Three-index conditions on a few orbitals: silylacetylene (H₃SiCCH) with Si–H2 at 2.2 Å, (8e, 8o)

The model geometry is C3v, with these bond lengths in Å: C1–C2 1.22; Si–C2 1.83; C1–H1 1.07; Si–H2, Si–H3, Si–H4 1.49. Angles: C2–C1–H1 180°, C1–C2–Si 180°, H2–Si–C2 110°. From there Si–H2 is set to 2.2 Å, the pieces moving rigidly. H is the Coulomb Hamiltonian of 8 electrons in the 8 natural orbitals of a ¹A′ CASSCF/cc-pVDZ solution, with 11 inner orbitals (9 a′, 2 a″) kept full. This finite model is defined by its integrals in double precision, and its lower bounds say nothing about the continuum.

Orbitals (Cs labels; main atomic weights):
1 (a′): σ(Si–C2); C2 2p 34%, C2 2s 29%, Si 3p 27%
2 (a′): π(C1–C2); C2 2p 49%, C1 2p 45%
3 (a″): π(C1–C2); C2 2p 50%, C1 2p 49%
4 (a′): σ(Si–H2); H2 1s 54%, Si 3p 31%
5 (a′): σ*(Si–H2); H2 1s 42%, Si 3p 32%
6 (a″): π*(C1–C2); C1 2p 51%, C2 2p 47%
7 (a′): π*(C1–C2); C2 2p 47%, C1 2p 44%
8 (a′): σ*(Si–C2); Si 3p 44%, C2 2p 16%, C2 2s 16%

The determinant Φ with occupations |22220000⟩ lies at −366.8534 hartree. E is H's lowest singlet eigenvalue, in millihartree (mEh) from there, and −E will be called the correlation energy. On which orbitals must T1 and T2′ be imposed to mend the DQG lower bound?

Energy bounds are rounded outwards (lower ones down, upper ones up). The gaps and percentages that follow come from the printed numbers.

⟨H⟩ is linear in the one- and two-electron density matrices (the moments), so its minimum under conditions that every state obeys is a lower bound, here certified in interval arithmetic. The minimizing moments are called the optimum. With annihilators a, occupations n = a†a and their total N, ⟨B†B⟩ ≥ 0 for any linear combination B of monomials aa (D), a†a† (Q) or a†a (G). For aaa (T1) or a†aa (T2), the three-electron terms cancel in ⟨B†B + BB†⟩ ≥ 0. T2′ is ⟨B†B + CC†⟩ ≥ 0, where C is of type a†aa and B adds single annihilators to it. The moments are spin-invariant, and obey the sum rules ⟨X(N − 8)⟩ = ⟨XS_z⟩ = 0 for X = 1 or a†a.

Full CI (924 ¹A′ functions) gives a state Ψ with the leading weights |22220000⟩ 0.880, |22202000⟩ 0.043, |21120110⟩ 0.017, |22020200⟩ 0.016, |20220020⟩ 0.011, |02220002⟩ 0.0043 and occupations 1.980, 1.937, 1.936, 1.894, 0.108, 0.065, 0.062, 0.016. Ψ proves E ≤ −123.998 and is numerically exact, so a lower bound's gap to that is its own slack. DQG gives E ≥ −133.58 in 0.2 s, a gap of 9.582 mEh, or 7.7% of the correlation energy.

Restricted to k orbitals, T1 and T2′ are matrices with one row for each operator, or k(2k² − k + 1) spin-adapted rows. The DQG optimum, with (uncertified) occupations 1.974, 1.930, 1.928, 1.891, 0.115, 0.072, 0.068, 0.023, violates them by over 10⁻⁵ on 6 of the 28 pairs, 41 of the 56 triples and 70 of the 70 quadruples of orbitals. An eigenvalue is the least value of a condition's mean square over B with coefficients of norm 1. Each line below adds the conditions on one of the most violated sets to DQG, or on all sets of a size at once, as separate matrices.
orbitals | rows | lowest eigenvalue | E ≥ | DQG gap closed
{2,6} | 14 | −0.0021 | −133.56 | 0.2%
{1,7} | 14 | −0.0011 | −133.58 | 0%
{2,3,6} | 48 | −0.0031 | −133.50 | 0.8%
{2,4,6} | 48 | −0.0026 | −133.54 | 0.4%
{1,2,6} | 48 | −0.0024 | −133.55 | 0.3%
{1,3,6,8} | 116 | −0.0063 | −132.67 | 9.5%
{1,2,7,8} | 116 | −0.0052 | −132.77 | 8.5%
{2,4,5,7} | 116 | −0.0048 | −133.35 | 2.4%
{1,2,4,8} | 116 | −0.0043 | −133.24 | 3.5%
all pairs | 392 | – | −133.55 | 0.3%
all triples | 2688 | – | −133.05 | 5.5%
all quadruples | 8120 | – | −131.07 | 26%

Now grow the best of those quadruples, 1 [σ(Si–C2)], 3 [π(C1–C2)], 6 [π*(C1–C2)] and 8 [σ*(Si–C2)], by adding each time the orbital that exposes the lowest eigenvalue. The DQG optimum violates T1 on the set. Take B₁ = a₈↑a₃↓a₃↑ and B₂ = a₆↑a₃↑a₁↓ (braces are anticommutators).
rounded mean of | Ψ | DQG
{B₁†, B₁} = n₃↑n₃↓n₈↑ + (1−n₃↑)(1−n₃↓)(1−n₈↑) = 1 − n₃↑ − n₃↓ − n₈↑ + n₃↑n₃↓ + n₃↑n₈↑ + n₃↓n₈↑ | 0.0258 | 0.0279
{B₂†, B₂} = n₁↓n₃↑n₆↑ + (1−n₁↓)(1−n₃↑)(1−n₆↑) | 0.0019 | 0.0000
{B₁†, B₂} = −[n₃↑ + (1−n₃↑)]a†₃↓a†₈↑a₆↑a₁↓ = −a†₃↓a†₈↑a₆↑a₁↓ | −0.0041 | −0.0059
In the last column B₂ has a mean square of about zero, which by Cauchy–Schwarz leaves no room for such a cross term. For B = B₁ + 3B₂, ⟨B†B + BB†⟩ = 0.0279 + 9×0.0000 − 6×0.0059 = −0.0075, against 0.0183 in Ψ.
The DQG optimum violates T2′ on the set. Take B₁ = a†₁↓a₆↑a₁↑ and B₂ = a†₃↓a₈↑a₁↑.
rounded mean of | Ψ | DQG
{B₁†, B₁} = n₁↑(1−n₁↓)n₆↑ + (1−n₁↑)n₁↓(1−n₆↑) = n₁↓ − n₁↑n₁↓ + n₁↑n₆↑ − n₁↓n₆↑ | 0.0032 | 0.0015
{B₂†, B₂} = n₁↑(1−n₃↓)n₈↑ + (1−n₁↑)n₃↓(1−n₈↑) | 0.0022 | −0.0001
{B₁†, B₂} = −[n₁↑ + (1−n₁↑)]a†₃↓a†₆↑a₈↑a₁↓ = −a†₃↓a†₆↑a₈↑a₁↓ | −0.0008 | −0.0020
The last column's −0.0001 for B₂ is already impossible, and the cross term makes it worse. For B = B₁ + B₂, ⟨B†B + BB†⟩ = 0.0015 − 0.0001 − 2×0.0020 = −0.0026, against 0.0038 in Ψ. With 116 rows on {1,3,6,8} (0.2 s), E ≥ −132.67: 9.5% of the DQG gap is closed.

Adding orbital 2, 4, 5 or 7 would expose an eigenvalue of −0.0040, −0.0048, −0.0050 or −0.0031, so 5 [σ*(Si–H2)] is next. The previous optimum violates T1 on the enlarged set. For B = a₈↑a₅↓a₁↑, {B†, B} = n₁↑n₅↓n₈↑ + (1−n₁↑)(1−n₅↓)(1−n₈↑) = 1 − n₁↑ − n₅↓ − n₈↑ + n₁↑n₅↓ + n₁↑n₈↑ + n₅↓n₈↑ has the mean 0.0024 in Ψ, but −0.0009 in that optimum.
The previous optimum violates T2′ on the enlarged set. For B = a†₅↓a₆↑a₃↑, {B†, B} = n₃↑(1−n₅↓)n₆↑ + (1−n₃↑)n₅↓(1−n₆↑) = n₅↓ − n₃↑n₅↓ + n₃↑n₆↑ − n₅↓n₆↑ has the mean 0.0021 in Ψ, but −0.0014 in that optimum. With 230 rows on {1,3,5,6,8} (0.4 s), E ≥ −132.26: 14% of the DQG gap is closed.

Adding orbital 2, 4 or 7 would expose an eigenvalue of −0.0048, −0.0077 or −0.0042, so 4 [σ(Si–H2)] is next. The previous optimum violates T1 on the enlarged set. Take B₁ = a₈↓a₈↑a₄↑, B₂ = a₈↑a₅↓a₄↑ and B₃ = a₈↑a₅↓a₁↑.
rounded mean of | Ψ | optimum
{B₁†, B₁} = n₄↑n₈↑n₈↓ + (1−n₄↑)(1−n₈↑)(1−n₈↓) = 1 − n₄↑ − n₈↑ − n₈↓ + n₄↑n₈↑ + n₄↑n₈↓ + n₈↑n₈↓ | 0.0566 | 0.0541
{B₂†, B₂} = n₄↑n₅↓n₈↑ + (1−n₄↑)(1−n₅↓)(1−n₈↑) | 0.0040 | 0.0030
{B₃†, B₃} = n₁↑n₅↓n₈↑ + (1−n₁↑)(1−n₅↓)(1−n₈↑) | 0.0024 | 0.0007
{B₁†, B₂} = −[n₄↑n₈↑ − (1−n₄↑)(1−n₈↑)]a†₈↓a₅↓ = (1 − n₄↑ − n₈↑)a†₈↓a₅↓ | −0.0031 | −0.0037
{B₁†, B₃} = −[n₈↑ + (1−n₈↑)]a†₄↑a†₈↓a₅↓a₁↑ = −a†₄↑a†₈↓a₅↓a₁↑ | 0.0013 | 0.0049
{B₂†, B₃} = [n₅↓n₈↑ − (1−n₅↓)(1−n₈↑)]a†₄↑a₁↑ = −(1 − n₅↓ − n₈↑)a†₄↑a₁↑ | −0.0002 | 0.0017
For B = B₁ + 3B₂ − 5B₃, the last column gives ⟨B†B + BB†⟩ = 0.0541 + 9×0.0030 + 25×0.0007 − 6×0.0037 − 10×0.0049 − 30×0.0017 = −0.0236, against 0.1270 in Ψ.
The previous optimum violates T2′ on the enlarged set. Take B₁ = a†₄↓a₈↑a₄↑ and B₂ = a†₄↓a₈↑a₁↑.
rounded mean of | Ψ | optimum
{B₁†, B₁} = n₄↑(1−n₄↓)n₈↑ + (1−n₄↑)n₄↓(1−n₈↑) = n₄↓ − n₄↑n₄↓ + n₄↑n₈↑ − n₄↓n₈↑ | 0.0028 | 0.0022
{B₂†, B₂} = n₁↑(1−n₄↓)n₈↑ + (1−n₁↑)n₄↓(1−n₈↑) | 0.0025 | 0.0003
{B₁†, B₂} = [(1−n₄↓)n₈↑ − n₄↓(1−n₈↑)]a†₄↑a₁↑ = −(n₄↓ − n₈↑)a†₄↑a₁↑ | −0.0001 | 0.0019
In the last column the cross term's size exceeds the Cauchy–Schwarz limit √(0.0022×0.0003) = 0.0008. For B = B₁ − B₂, ⟨B†B + BB†⟩ = 0.0022 + 0.0003 − 2×0.0019 = −0.0013, against 0.0055 in Ψ. With 402 rows on {1,3,4,5,6,8} (0.6 s), E ≥ −131.46: 22% of the DQG gap is closed.

Adding orbital 2 or 7 would expose an eigenvalue of −0.0065 or −0.0060, so 2 [π(C1–C2)] is next. With 644 rows on {1,2,3,4,5,6,8} (1.4 s), E ≥ −129.90: 38% of the DQG gap is closed.

Orbital 7 [π*(C1–C2)] comes last. With 968 rows on {1,2,3,4,5,6,7,8} (3.8 s), E ≥ −124.862: 91% of the DQG gap is closed, and 0.864 mEh (0.70% of the correlation energy) is left.

Leaving one orbital out loses part of the full gain, from DQG to T1 and T2′ on all orbitals:
orbital | occupation in Ψ | E ≥ | share of the full gain lost
1 [σ(Si–C2)] | 1.980 | −130.95 | 70%
2 [π(C1–C2)] | 1.937 | −129.83 | 57%
3 [π(C1–C2)] | 1.936 | −128.91 | 46%
4 [σ(Si–H2)] | 1.894 | −128.70 | 44%
5 [σ*(Si–H2)] | 0.108 | −129.34 | 51%
6 [π*(C1–C2)] | 0.065 | −129.04 | 48%
7 [π*(C1–C2)] | 0.062 | −129.90 | 58%
8 [σ*(Si–C2)] | 0.016 | −130.03 | 59%